A particle in a floor plan of six rectangles

A · ·
B C D
E F ·

The columns are 1, 2 and 3 wide, and the rows, from the top, 4, 1 and 2 high. Bound the lowest eigenvalue λ of the continuum −∇² in the lettered region, with ψ = 0 on its walls. How much does λ rise when one rectangle is removed?

Bounds, including those on each rise, are rounded outwards (lower ones down, upper ones up). Gaps and rises come from the printed bounds.

Enlarging the region lowers λ, so the enclosing 6×7 box gives λ ≥ π²(1/36 + 1/49) ≥ 0.4755. Rounding it into a disc of the same area 16 also lowers it (Faber–Krahn), so λ ≥ 2.4048²π/16 ≥ 1.135. Along a wall-to-wall chord of length ℓ, the kinetic energy is at least π²/ℓ² per unit probability. Summed over the axis-parallel chords through a point, 1/ℓ² is 1/49 + 1/36 = 85/1764 in B; 1/49 + 1/9 = 58/441 in E; 1/36 + 1/9 = 5/36 in C; 1/9 + 1/9 = 2/9 in F; 1/49 + 1 = 50/49 in A; 1/36 + 1 = 37/36 in D. So λ ≥ 85π²/1764 ≥ 0.4755.

The inscribed 3×3 rectangle BCEF gives λ ≤ 2π²/9 ≤ 2.194. A better trial state mixes the normalized ground states of three rectangles, each extended by zero: u₁ on BCEF (3×3, level 2.194), u₂ on ABE (1×7, level 10.08) and u₃ on BCD (6×1, level 10.15). Where they overlap, (∫uᵢuⱼ, ∫∇uᵢ·∇uⱼ) is (0.178, 0.232) for u₁u₂; (0.214, 0.295) for u₁u₃; (0.0576, 0.0275) for u₂u₃. These are rounded to the safe side, and ψ = 50u₁ + u₂ + u₃ has ∫ψ² ≥ 2541.3152 and ∫|∇ψ|² ≤ 5557.985, so λ ≤ 2.188.

Hersch's method gives each shared edge its own number p, and adds p∫ψ² over that edge to the energy on one side and −p∫ψ² on the other, which changes nothing in total. Each rectangle then separates into intervals with these Robin coefficients at their ends (∞ at walls), and λ is at least the lowest rectangle's level. The table gives each interval's two coefficients and its ground state, with rounded constants and coordinates measured within the rectangle, and adds up the exact levels, each rounded down.

rectangle | x ends: ground state | y ends: ground state | level ≥
A | (∞, ∞): sin(πx) | (−2.78, ∞): sinh(2.78(4−y)) | 9.869 − 7.729 = 2.140
B | (∞, −0.34): sin(1.32x) | (−0.55, 2.78): sin(0.630(1−y) + 0.22) | 1.738 + 0.397 = 2.135
C | (0.34, 2.78): sin(0.833(2−x) + 0.29) | (−0.47, ∞): sin(1.20(1−y)) | 0.694 + 1.431 = 2.125
D | (−2.78, ∞): sinh(2.78(3−x)) | (∞, ∞): sin(πy) | −7.729 + 9.869 = 2.140
E | (∞, −0.62): sin(1.03x) | (∞, 0.55): sin(1.03y) | 1.057 + 1.061 = 2.118
F | (0.62, ∞): sin(1.05(2−x)) | (∞, 0.47): sin(1.00y) | 1.106 + 1.008 = 2.114

Hence λ ≥ 2.114, set by F. Subdividing tightens this. Each row below uses the optimal p on its grid for the lower bound, and Rayleigh–Ritz with piecewise biquadratic functions for the upper one. Graded parts grow as 1:3:5:… from both ends.

parts per side | numbers p | functions | lower | upper | gap/upper | time
1 | 6 | 13 | 2.118 | 2.184 | 3.0% | 7 ms
2 equal | 36 | 73 | 2.128 | 2.158 | 1.4% | 10 ms
4 equal | 168 | 337 | 2.138 | 2.153 | 0.70% | 30 ms
8 equal | 720 | 1441 | 2.1440 | 2.1506 | 0.31% | 70 ms
8 graded | 720 | 1441 | 2.1470 | 2.1498 | 0.13% | 0.2 s
16 graded | 2976 | 5953 | 2.14885 | 2.14962 | 0.036% | 0.3 s

The certificate's 2.114 closes 96% of the gap between Faber–Krahn's 1.135 and the upper bound 2.14962.

Removing a rectangle can only raise λ. The same method encloses the new level, here for four of the rectangles, favouring the well-occupied ones, beside the (uncertified) probability that each held before. Rises are measured from [2.14885, 2.14962].

removed | probability | lower | upper | rise
B, which cuts off A | 4.5% | 2.689 | 2.698 | 25% to 26%
C, which cuts off D | 17% | 3.479 | 3.483 | 61% to 63%
E | 15% | 3.392 | 3.398 | 57% to 59%
F | 63% | 7.908 | 7.944 | 267% to 270%